Raising a lower bound a few operators at a time: one N=N bond and one lone pair of the cation CN=[NH2+] with its C–N2–N3–H7 dihedral at 0°

The cation CH₅N₂⁺ (SMILES CN=[NH2+], with its heavy atoms numbered from the left), with its C–N2–N3–H7 dihedral at 0°. Bond lengths in Å: N2–N3 1.23. We keep 6 electrons in 5 atom-centred combinations of RHF/cc-pVDZ orbitals, and freeze the other 18. They are 1 = sp(N2→N3), 2 = sp(N3→N2), 3 = sp(N2), 4 = p(N2), 5 = p(N3).

Let a_p and b_p remove an up and a down electron from orbital p, and E_pq = a_p†a_q + b_p†b_q. Then H = Σ h_pq E_pq + ½ Σ (pq|rs) (E_pq E_rs − δ_qr E_ps) is defined by these rounded integrals, with h_pq = h_qp and (pq|rs) = (qp|rs) = (rs|pq). Any others are set to zero. That can drop small repulsion integrals. With that and the rounding, this H is only a model of the active space. Energies are in millihartree.
h11 = −3947, h22 = −3679, h33 = −3524, h44 = −3404, h55 = −3136, h12 = −741, h13 = −198, h23 = −29, h45 = −145
(11|11) = 1005, (11|22) = 625, (11|33) = 683, (11|44) = 741, (11|55) = 460, (22|22) = 984, (22|33) = 425, (22|44) = 458, (22|55) = 726, (33|33) = 783, (33|44) = 649, (33|55) = 343, (44|44) = 724, (44|55) = 372, (55|55) = 710
(12|12) = 20, (13|13) = 58, (14|14) = 81, (15|15) = 4, (23|23) = 12, (24|24) = 4, (25|25) = 81, (34|34) = 73, (35|35) = 2, (45|45) = 6
(11|12) = 27, (11|13) = 31, (11|23) = −2, (22|12) = 31, (22|13) = 26, (22|23) = −52, (33|12) = −9, (33|13) = 22, (33|23) = 29, (33|45) = −15, (44|13) = 16, (44|23) = 13, (44|45) = −11, (55|12) = 5, (55|13) = 20, (55|23) = −35, (55|45) = −6
(12|13) = 6, (12|23) = −4, (12|45) = 7, (13|23) = −4, (13|45) = 3, (14|15) = 10, (14|24) = 5, (14|25) = 24, (14|34) = 38, (14|35) = −3, (15|24) = 3, (15|25) = 6, (15|34) = 5, (23|45) = −2, (24|25) = 8, (24|34) = 5, (25|34) = 10, (25|35) = −7, (34|35) = −6

E₀ is the lowest energy of this finite-basis H for 6 electrons with total spin 0. ⟨H⟩ is linear in the moments γ_pq = ⟨E_pq⟩ and Γ(pq|rs) = ⟨E_pq E_rs⟩ − δ_qr γ_ps, the spin-free one- and two-electron reduced density matrices (RDMs). As H is real, we can take the state to be real, with γ_pq = γ_qp and Γ(pq|rs) = Γ(rs|pq) = Γ(qp|sr). Minimizing ⟨H⟩ over all values of the moments that meet a chosen set of necessary conditions is a semidefinite program, and gives a lower bound (the variational 2-RDM method, or bootstrap).

Our operators are the excitations E_pq, the triplet excitations M_pq = √6 b_p†a_q, the singlet pairs S_pq = b_q a_p + b_p a_q, the triplet pairs T_pq = √6 a_q a_p, the hole pairs S† and T†, and c_p = √2 a_p and c†. The square roots only clear fractions. Averaging a state over all directions of its spin leaves γ and Γ unchanged, so we always do so, for trial states too. Then γ and Γ determine the averages of our operators' products. Normal ordering gives
⟨S_pq†S_rs⟩ = Γ(pr|qs) + Γ(ps|qr)
⟨T_pq†T_rs⟩ = Γ(pr|qs) − Γ(ps|qr)
For holes, add 2δ_pq w_rs + 2δ_rs w_pq − δ_ps w_rq − δ_rq w_ps to each Γ(pq|rs), where w = δ − γ.

The N-representability conditions that we impose are:
- Sum rules, two for the number of electrons and one for the total spin: Σ γ_pp = 6, Σ_r Γ(pq|rr) = 5γ_pq and Σ_r Γ(pr|rq) = −γ_pq.
- Box bounds: 0 ≤ γ_pp ≤ 2, 0 ≤ Γ(pp|qq) ≤ 4, and any other γ is within ±1 and Γ within ±2.
- ⟨A†A⟩ ≥ 0 for each single operator A above.
- The square O†O has ⟨O†O⟩ ≥ 0 for every real combination O of the operators in a chosen basis, so that their moment matrix ⟨A†B⟩ is positive semidefinite. It has a block for each type of operator, and the constant 1 counts as type E. Complete blocks give the P (S, T), Q (S†, T†) and G (E, M) conditions.

This H is small enough to diagonalize, so we do that first. To make a trial state, we take the main kets of the exact lowest state, and optimize and round their amplitudes. This trial state, which we don't normalize, gives an upper bound. In its kets, pq creates the singlet pair a_p†b_q† + a_q†b_p†, and pp creates a_p†b_p†.
ψ = 100|12 33 55⟩ + 99|11 33 55⟩ + 96|12 33 45⟩ + 92|22 33 45⟩ + 78|22 33 55⟩ + 72|11 33 45⟩ + 51|22 33 44⟩ + 41|12 33 44⟩ + 26|11 33 44⟩ − 10|11 44 55⟩ − 10|12 44 55⟩ − 8|22 44 55⟩ + 6|14 25 33⟩ − 5|11 22 33⟩ − 3|11 22 45⟩ − 3|11 23 44⟩ − 3|11 23 45⟩ + 3|13 22 44⟩ − 3|13 22 55⟩
Its energy is U ≈ −14637.277, and its correlation energy, counted from the determinant of its most occupied natural orbitals, is 63. The orbitals hold 0.96, 1.05, 1.99, 0.72 and 1.28 electrons. By the gap we mean U minus the lower bound, and by a gain or loss a rise or fall of the lower bound. We also solve with complete blocks beforehand, and use that bound and E₀ to judge our progress and decide when to stop.

We start with these operators in the basis:
Complete blocks: E, M, S, T
The bound is then −14647.61.

At each step we look for single operators or small groups that would rule out the current minimizer, and shortlist them, mainly by cheap estimates that use ψ. We try each candidate by solving again, and keep the one that raises the bound most per operator. Those that we show or work through are picked afterwards: the winner, and a sample that favours large gains and violations. Choices are made before rounding, and ties or very near ties are broken arbitrarily. Gains, losses and computed bounds follow from the rounded gaps, so a very small gain or loss shows as zero. Moments, matrix entries, weights and other diagnostics are each rounded from unrounded values, so they can disagree in the last digits, or show as zero when small. Numbers are computed in floating point unless they are called proved. Proved bounds are rounded outwards, and the windows between them come from the printed numbers, as do percentages. By the minimizer we mean the optimal moments, taken near their analytic centre if they aren't unique.

The dual solution is a certificate: it writes ⟨H⟩ as the bound plus nonnegative terms, such as weighted squares. A term's slack is its value in ψ, so the slacks add up to the gap and show where the bound, or ψ, falls short. In a tight certificate, an operator's square can therefore have a large weight only if the operator nearly annihilates ψ. A certificate's split into squares isn't unique, so squares that we quote in different places can come from different splits. If a square averages to −v at the minimizer, forcing it up to zero should raise the bound by about kv²/2, where k is its stiffness. A new operator often gains more than that, since it allows other squares too. One extra solve gives the stiffness of every square: 1/k = gᵀ(∇²Φ)⁻¹g, where g is the gradient of that average with respect to the independent moments, and Φ = −μ Σ log det is the interior-point solver's barrier, summed over the blocks and scalar inequalities, at the central path's point with μ = gap/200.

Step 1. The gap is 10.33. We try 20 candidates, and show 6.
(a) The minimizer has Γ(33|33) = 1.938 (1.99 in ψ), Γ(34|34) = −0.15 (−0.07 in ψ; coefficient 73 in ⟨H⟩, counting every term with this moment), γ33 = 1.969, γ44 = 0.73 and Γ(44|44) = 0.14. For O = S33† + 0.2 S44†,
⟨O†O⟩ = [4 − 4γ33 + 2Γ(33|33)] + 0.04[4 − 4γ44 + 2Γ(44|44)] + 0.8Γ(34|34) = 0.000 + 0.054 − 0.120 = −0.066, against 0.014 in ψ.
Adding S33† and S44† would give the enlarged matrix the lowest eigenvalue −0.067, whose eigenvector's square has stiffness 1100, which suggests a gain of 2.5. They gain 2.51.
(b) The minimizer has Γ(33|44) = 1.411 (1.435 in ψ) and γ55 = 1.294 (1.282 in ψ). For A = T34†, B = T25† and C = T15†,
⟨A†A⟩ = 6 − 3γ33 − 3γ44 + Γ(33|44) − Γ(34|43) = 0.005
⟨A†B⟩ = Γ(23|54) − Γ(24|53) = 0.035, ⟨B†B⟩ = 6 − 3γ22 − 3γ55 + Γ(22|55) − Γ(25|52) = 0.946
⟨A†C⟩ = Γ(13|54) − Γ(14|53) = −0.002, ⟨B†C⟩ = −3γ12 + Γ(12|55) − Γ(15|52) = −1.033, ⟨C†C⟩ = 6 − 3γ11 − 3γ55 + Γ(11|55) − Γ(15|51) = 1.16
So O = A − 0.6B − 0.5C has ⟨O†O⟩ = −0.024, against 0.0053 in ψ.
Adding T15†, T25† and T34† would give eigenvalue −0.016 and stiffness 2100, so we expect 0.27. They gain 0.30.
Gains from other candidates: S22†, S33† and S55† → 2.15; S33†, S44† and S45† → 2.74; S33† and S55† → 1.49; S45† and S55† → 1.18.
We keep S33† and S44†. To see why S33† and S44† go together, note that S33†|12 44 55⟩ = S44†|12 33 55⟩. These kets have amplitudes −10 and 100 in ψ, so they cancel in S33† + 0.1 S44†. Its square averages to 0.00070 in ψ, against 0.015 for S33† alone. The new certificate has S44† in the square of S33† + 0.13 S44†, with weight 106, and its cross terms with S44† supply 54 of the coefficient 73 of Γ(34|34) in ⟨H⟩.

Step 2. The gap is 7.82. We try 19 candidates, and show 8.
Terms with most slack, taking at most one from each block: the square of E55 + 0.96 E22 − 0.45 E54 − 2.2 + … with weight 168 has 1.1; the square of S12 − 0.63 S11 − 0.55 S22 − 0.28 S44 + … with weight 67 has 1.1.
(a) The minimizer has Γ(13|13) = −0.06 (−0.01 in ψ; coefficient 58 in ⟨H⟩) and Γ(33|33) = 1.980 (1.991 in ψ). For A = S33†, B = S11† and C = S44†,
⟨A†A⟩ = 4 − 4γ33 + 2Γ(33|33) = 0.023
⟨A†B⟩ = 2Γ(13|13) = −0.13, ⟨B†B⟩ = 4 − 4γ11 + 2Γ(11|11) = 0.95
⟨A†C⟩ = 2Γ(34|34) = −0.18, ⟨B†C⟩ = 2Γ(14|14) = −0.04, ⟨C†C⟩ = 4 − 4γ44 + 2Γ(44|44) = 1.37
So O = A + 0.1B + 0.1C has ⟨O†O⟩ = −0.017, against 0.0061 in ψ.
Adding S11† would give eigenvalue −0.018 and stiffness 6900, so we expect 1.1. It gains 1.50.
(b) The minimizer has Γ(35|35) = −0.043 (−0.028 in ψ; coefficient 2 in ⟨H⟩). For A = S55†, B = S33† and C = S45†,
⟨A†A⟩ = 4 − 4γ55 + 2Γ(55|55) = 0.228
⟨A†B⟩ = 2Γ(35|35) = −0.086, ⟨B†B⟩ = 4 − 4γ33 + 2Γ(33|33) = 0.02
⟨A†C⟩ = −2γ45 + 2Γ(45|55) = −0.535, ⟨B†C⟩ = 2Γ(34|35) = 0.12, ⟨C†C⟩ = 2 − γ44 − γ55 + Γ(44|55) + Γ(45|54) = 1.19
So O = A + 0.8B + 0.4C has ⟨O†O⟩ = −0.058, against 0.011 in ψ.
Adding S45† and S55† would give eigenvalue −0.039 and stiffness 490, so we expect 0.37. They gain 0.94, and separately they gain 0.23 and 0.03.
(c) The minimizer has Γ(15|24) = 0.026 (0.010 in ψ; coefficient 6 in ⟨H⟩) and γ22 = 1.051 (1.046 in ψ). For A = T12† and B = T45†,
⟨A†A⟩ = 6 − 3γ11 − 3γ22 + Γ(11|22) − Γ(12|21) = 0
⟨A†B⟩ = Γ(14|25) − Γ(15|24) = −0.0052, ⟨B†B⟩ = 6 − 3γ44 − 3γ55 + Γ(44|55) − Γ(45|54) = 0.004
So O = A + 0.7B has ⟨O†O⟩ = −0.0053, against 0.0014 in ψ.
Adding T12† and T45† would give eigenvalue −0.0037 and stiffness 25000, so we expect 0.17. They gain 0.32.
Gains from other candidates: S22† → 1.07; S22†, S45† and S55† → 1.88; S23† → 0.67; S45† → 0.23; T15†, T25† and T34† → 0.37.
We keep S11†, which puts a singlet pair into sp(N2→N3).

Step 3. The gap is 6.32. We try 15 candidates.
The off-diagonal moments that lower the minimizer's energy most, relative to ψ, are γ13 = 0.017 (0.011 in ψ; coefficient −396 in ⟨H⟩), Γ(14|34) = −0.022 (0.001 in ψ; coefficient 76 in ⟨H⟩) and Γ(13|13) = −0.037 (−0.011 in ψ; coefficient 58 in ⟨H⟩).
As a check, we then solve for each operator not yet in block S†, with these gains: S12† → 0.21; S13† → 0.18; S14† → 0.00; S15† → 0.00; S22† → 0.02; S23† → 0.46; S24† → 0.00; S25† → 0.00; S34† → 0.00; S35† → 0.00; S45† → 0.06; S55† → 0.05.
The best of these is also the best of our candidates. We keep S23†, which puts a singlet pair into sp(N3→N2) and sp(N2). Since S23† puts an electron into the nearly full sp(N2), it nearly annihilates ψ, and its square averages to only 0.0048 there. The new certificate has S23† in the square of S33† + 0.25 S23† + 0.12 S44† + 0.07 S11†, with weight 149, and its cross terms with S23† supply 11 of the coefficient 12 of Γ(12|13) in ⟨H⟩.

Step 4. The gap is 5.86. We try 17 candidates, and show 11.
Slack in each block or other part of the certificate, leaving out any that rounds to zero: single operators 0.2, E 3.4, M 1.4, S 0.3, S† 0.6.
(a) The minimizer has Γ(45|55) = 0.622 (0.627 in ψ; coefficient −12 in ⟨H⟩) and Γ(55|55) = 0.686 (0.691 in ψ). For A = S55† and B = S45†,
⟨A†A⟩ = 4 − 4γ55 + 2Γ(55|55) = 0.229
⟨A†B⟩ = −2γ45 + 2Γ(45|55) = −0.535, ⟨B†B⟩ = 2 − γ44 − γ55 + Γ(44|55) + Γ(45|54) = 1.182
So O = A + 0.45B has ⟨O†O⟩ = −0.013, against 0.0071 in ψ.
Adding S45† and S55† would give eigenvalue −0.033 and stiffness 350, so we expect 0.19. They gain 0.58, and separately they gain 0.06 and 0.03.
(b) The minimizer has Γ(15|24) = 0.032 (0.010 in ψ; coefficient 6 in ⟨H⟩). For A = T12† and B = T45†,
⟨A†A⟩ = 6 − 3γ11 − 3γ22 + Γ(11|22) − Γ(12|21) = 0
⟨A†B⟩ = Γ(14|25) − Γ(15|24) = −0.0056, ⟨B†B⟩ = 6 − 3γ44 − 3γ55 + Γ(44|55) − Γ(45|54) = 0.004
So O = A + 0.7B has ⟨O†O⟩ = −0.0059, against 0.0014 in ψ.
Adding T12† and T45† would give eigenvalue −0.0038 and stiffness 24000, so we expect 0.17. They gain 0.24.
(c) The minimizer has Γ(25|25) = −0.029 (−0.009 in ψ; coefficient 81 in ⟨H⟩). For A = S55†, B = S22†, C = S12† and D = S45†,
⟨A†A⟩ = 4 − 4γ55 + 2Γ(55|55) = 0.229
⟨A†B⟩ = 2Γ(25|25) = −0.058, ⟨B†B⟩ = 4 − 4γ22 + 2Γ(22|22) = 0.768
⟨A†C⟩ = 2Γ(15|25) = 0.006, ⟨B†C⟩ = −2γ12 + 2Γ(12|22) = −0.926, ⟨C†C⟩ = 2 − γ11 − γ22 + Γ(11|22) + Γ(12|21) = 1.13
⟨A†D⟩ = −2γ45 + 2Γ(45|55) = −0.535, ⟨B†D⟩ = 2Γ(24|25) = 0.001, ⟨C†D⟩ = Γ(14|25) + Γ(15|24) = 0.059, ⟨D†D⟩ = 2 − γ44 − γ55 + Γ(44|55) + Γ(45|54) = 1.18
So O = A + 0.6B + 0.5C + 0.4D has ⟨O†O⟩ = −0.046, against 0.013 in ψ.
Adding S12†, S22†, S45† and S55† would give eigenvalue −0.049 and stiffness 420, so we expect 0.50. They gain 1.49.
Gains from other candidates: S12† → 0.19; S12† and S22† → 0.67; S12†, S45† and S55† → 0.97; S13† → 0.20; S45† → 0.06; S55† → 0.03; T14†, T24†, T25† and T35† → 0.28; T24†, T25† and T34† → 0.09.
We keep S12†, S22†, S45† and S55†. The operator S45† + 0.7 S44† puts an electron into the bonding combination of p(N3) and p(N2), φ5 + 0.7φ4 (where φ_p is orbital p), which already holds 1.94 electrons. So its square averages to only 0.10 in ψ, against 1.2 for S45† alone. The new certificate has S45† in the square of S33† + 0.65 S55† + 0.53 S23† + 0.41 S45† + 0.24 S44† + …, with weight 38, and its cross terms with S45† supply −55 of the coefficient −290 of γ45 in ⟨H⟩.

Step 5. The gap is 4.37. We try 18 candidates, and show 9.
Terms with most slack: the square of E22 + 0.76 E55 + 0.47 E12 − 1.45 + … with weight 245 has 0.6; the square of S33† + 0.49 S23† + 0.27 S12† + 0.22 S44† + … with weight 101 has 0.38.
(a) The minimizer has γ13 = 0.015 (0.011 in ψ; coefficient −396 in ⟨H⟩) and Γ(11|33) = 1.893 (1.902 in ψ). For A = S33†, B = S13†, C = S55† and D = S11†,
⟨A†A⟩ = 4 − 4γ33 + 2Γ(33|33) = 0.0212
⟨A†B⟩ = −2γ13 + 2Γ(13|33) = −0.0039, ⟨B†B⟩ = 2 − γ11 − γ33 + Γ(11|33) + Γ(13|31) = 0.0044
⟨A†C⟩ = 2Γ(35|35) = −0.0625, ⟨B†C⟩ = 2Γ(15|35) = −0.0105, ⟨C†C⟩ = 4 − 4γ55 + 2Γ(55|55) = 0.251
⟨A†D⟩ = 2Γ(13|13) = −0.054, ⟨B†D⟩ = −2γ13 + 2Γ(11|13) = −0.003, ⟨C†D⟩ = 2Γ(15|15) = −0.024, ⟨D†D⟩ = 4 − 4γ11 + 2Γ(11|11) = 0.97
So O = A + 0.9B + 0.3C + 0.1D has ⟨O†O⟩ = −0.0059, against 0.010 in ψ.
Adding S13† would give eigenvalue −0.0047 and stiffness 8100, so we expect 0.09. It gains 0.20.
(b) The minimizer has Γ(33|44) = 1.426 (1.435 in ψ). For A = S34† and B = S14†,
⟨A†A⟩ = 2 − γ33 − γ44 + Γ(33|44) + Γ(34|43) = 0
⟨A†B⟩ = −γ13 + Γ(13|44) + Γ(14|43) = −0.0101, ⟨B†B⟩ = 2 − γ11 − γ44 + Γ(11|44) + Γ(14|41) = 0.59
So O = A + 0.02B has ⟨O†O⟩ = −0.00017, against 0.00074 in ψ.
Adding S14† and S34† would give eigenvalue −0.00017 and stiffness 120000, so we expect less than 0.01. They gain 0.01.
(c) The minimizer has Γ(15|24) = 0.028 (0.010 in ψ; coefficient 6 in ⟨H⟩). For A = T12† and B = T45†,
⟨A†A⟩ = 6 − 3γ11 − 3γ22 + Γ(11|22) − Γ(12|21) = 0
⟨A†B⟩ = Γ(14|25) − Γ(15|24) = −0.0075, ⟨B†B⟩ = 6 − 3γ44 − 3γ55 + Γ(44|55) − Γ(45|54) = 0.005
So O = A + 0.7B has ⟨O†O⟩ = −0.0081, against 0.0014 in ψ.
Adding T12† and T45† would give eigenvalue −0.0052 and stiffness 37000, so we expect 0.50. They gain 0.62.
Gains from other candidates: S14†, S15† and S25† → 0.04; S15† and S25† → 0.00; S24†, S25† and S34† → 0.11; T14†, T34† and T35† → 0.04; T25† and T34† → 0.01; T34† and T35† → 0.02.
We keep T12† and T45†.

Step 6. The gap is 3.75. We try 15 candidates, and show 6.
(a) The minimizer has Γ(33|44) = 1.426 (1.435 in ψ) and Γ(34|43) = −0.713 (−0.717 in ψ; coefficient 73 in ⟨H⟩). For A = T34† and B = T15†,
⟨A†A⟩ = 6 − 3γ33 − 3γ44 + Γ(33|44) − Γ(34|43) = 0
⟨A†B⟩ = Γ(13|54) − Γ(14|53) = −0.022, ⟨B†B⟩ = 6 − 3γ11 − 3γ55 + Γ(11|55) − Γ(15|51) = 1.18
So O = A + 0.02B has ⟨O†O⟩ = −0.00041, against 0.0016 in ψ.
Adding T15† and T34† would give eigenvalue −0.00039 and stiffness 61000, so we expect less than 0.01. They gain 0.01.
(b) The minimizer has γ45 = 0.891 (0.897 in ψ; coefficient −290 in ⟨H⟩). For A = T34†, B = T35† and C = T14†,
⟨A†A⟩ = 6 − 3γ33 − 3γ44 + Γ(33|44) − Γ(34|43) = 0
⟨A†B⟩ = −3γ45 + Γ(33|45) − Γ(34|53) = 0.0056, ⟨B†B⟩ = 6 − 3γ33 − 3γ55 + Γ(33|55) − Γ(35|53) = 0.004
⟨A†C⟩ = −3γ13 + Γ(13|44) − Γ(14|43) = 0.01, ⟨B†C⟩ = Γ(13|45) − Γ(15|43) = 0.07, ⟨C†C⟩ = 6 − 3γ11 − 3γ44 + Γ(11|44) − Γ(14|41) = 1.94
So O = A − 0.9B + 0.03C has ⟨O†O⟩ = −0.0083, against 0.0030 in ψ.
Adding T14†, T34† and T35† would give eigenvalue −0.0048 and stiffness 8200, so we expect 0.09. They gain 0.10, though none of them helps alone.
(c) The minimizer has γ45 = 0.891 (0.897 in ψ; coefficient −290 in ⟨H⟩) and Γ(33|44) = 1.426 (1.435 in ψ). For A = T34† and B = T35†,
⟨A†A⟩ = 6 − 3γ33 − 3γ44 + Γ(33|44) − Γ(34|43) = 0
⟨A†B⟩ = −3γ45 + Γ(33|45) − Γ(34|53) = 0.0056, ⟨B†B⟩ = 6 − 3γ33 − 3γ55 + Γ(33|55) − Γ(35|53) = 0.004
So O = A − 0.7B has ⟨O†O⟩ = −0.0059, against 0.0033 in ψ.
Adding T34† and T35† would give eigenvalue −0.0040 and stiffness 8200, so we expect 0.07. They gain 0.08, though neither helps alone.
Gains from other candidates: S13† → 0.20; S15†, S25† and S34† → 0.06; T13† → 0.07.
We keep S13†, which puts a singlet pair into sp(N2→N3) and sp(N2). The operator S13† + S23† puts an electron into the bonding combination of sp(N2→N3) and sp(N3→N2), φ1 + φ2, which already holds 1.98 electrons. So its square averages to only 0.0011 in ψ, against 0.0038 for S13† alone. The new certificate has S13† in the square of S33† + 0.32 S13† + 0.31 S23† + 0.12 S11† + …, with weight 91, and its cross terms with S13† supply −131 of the coefficient −396 of γ13 in ⟨H⟩.

With 11 operators added, the bound is −14640.83 and the gap is 3.55. We stop here, because little is left to gain in this way.

To judge what completing one block would gain, we can add up kv²/2 over the negative eigenvectors that it would have at the last minimizer:
block | lowest eigenvalue | Σ kv²/2 | gain
S† | −0.0068 | 0.40 | 0.46
T† | −0.0079 | 0.29 | 0.35
Completing every block, which gives all of P, Q and G, would leave a gap of 2.873. Adding the T1 and T2 conditions as well, ⟨O†O + OO†⟩ ≥ 0 for every cubic O, would leave 0.744.

To see which of the first 5 choices still matter, we take each out of the final basis in turn:
operators | gain when added | loss if removed now
S33†, S44† | 2.51 | 4.55
S11† | 1.50 | 0.55
S23† | 0.46 | 0.34
S12†, S22†, S45†, S55† | 1.49 | 1.83
T12†, T45† | 0.62 | 0.62

Call an orbital full if it holds over 1.5 electrons in ψ, empty if under 0.5, and otherwise half-full. This is what the bound loses when a whole class of operators is taken out of the basis, leaving aside the constant and any linear operators:
block | takes electrons from | puts them into | operators | loss
E | half-full | half-full | 16 | 141.5
E | full | half-full | 4 | 2.83
E | half-full | full | 4 | 3.33
E | full | full | 1 | 0.00
M | half-full | half-full | 16 | 7.04
M | full | half-full | 4 | 0.66
M | half-full | full | 4 | 0.25
M | full | full | 1 | 0.00
S | half-full, half-full | – | 10 | 1.28
S | full, half-full | – | 4 | 0.10
S | full, full | – | 1 | 0.85
S† | – | half-full, half-full | 6 | 6.56
S† | – | full, half-full | 2 | 0.82
S† | – | full, full | 1 | 4.12
T | half-full, half-full | – | 6 | 0.00
T | full, half-full | – | 4 | 0.00
T† | – | half-full, half-full | 2 | 0.62

A cheaper search takes the candidate with the highest score per operator at each step, without trying the others. Let −v be the lowest eigenvalue that the candidate's block would have at the minimizer, and s the average in ψ of that eigenvector's square. To offset the factors √6, we divide the violations in blocks M, T and T† by 3 before comparing them. From the same start, each score picks up to 11 operators, and stops sooner if it finds no candidate that fits. These are its picks, and the gap after each:
By the violation v: S33† and S55† → 8.84; S44† → 7.79; S45† → 6.88; S11† and S12† → 5.23; S13† → 4.84; S22† → 4.60; S23† → 4.17; T12† and T45† → 3.55.
By the relative violation v/(v + s): S33† and S45† → 9.64; S55† → 8.34; S44† → 6.88; S23† → 6.39; S12† → 5.83; S11† → 4.89; S22† → 4.37; S13† → 4.17; T12† and T45† → 3.55.
By their product v²/(v + s): S33† and S55† → 8.84; S44† and S45† → 6.88; S11† and S12† → 5.23; S13† → 4.84; S22† → 4.60; S23† → 4.17; T12† and T45† → 3.55.
By the estimate kv²/2, capped at gap × v/(v + s): S33† and S44† → 7.82; S11† → 6.32; S23† → 5.86; S12† and S22† → 5.19; S13† → 4.90; T12† and T45† → 4.58; S55† → 4.25; S45† → 3.55.
The search above left 3.55 after 11 operators.

The sum-of-squares certificate for the conditions that we chose, rounded to rational numbers and verified in exact arithmetic, proves E₀ ≥ −14640.83. These are some of its main squares:
weight | operator | slack
363 | E22 − 0.55 E21 + 0.55 E12 − 1.26 + … | 0.41
178 | E41 − 0.51 E42 + 0.41 E52 − 0.28 E25 + … | 0.41
121 | E52 − 0.75 E51 − 0.3 E14 − 0.28 E24 + … | 0.37
93 | M11 + 0.66 M44 + 0.48 M55 + 0.46 M22 + … | 0.20
86 | S12 − 0.6 S11 − 0.55 S22 − 0.23 S44 + … | 0.18
34 | M22 − 0.86 M54 − 0.73 M21 + 0.46 M12 + … | 0.21
The operator E22 − E21 takes an electron from the antibonding combination of sp(N3→N2) and sp(N2→N3), φ2 − φ1, which holds only 0.019 electrons. So its square averages to only 0.048 in ψ, against 1.5 for E22 alone.

With the trial state, we have proved −14640.83 ≤ E₀ ≤ −14637.27, a window of 3.56, or 5.7% of ψ's correlation energy. Our earlier diagonalization gave E₀ ≈ −14637.97, so the lower bound is off by 2.86 and the upper by 0.70.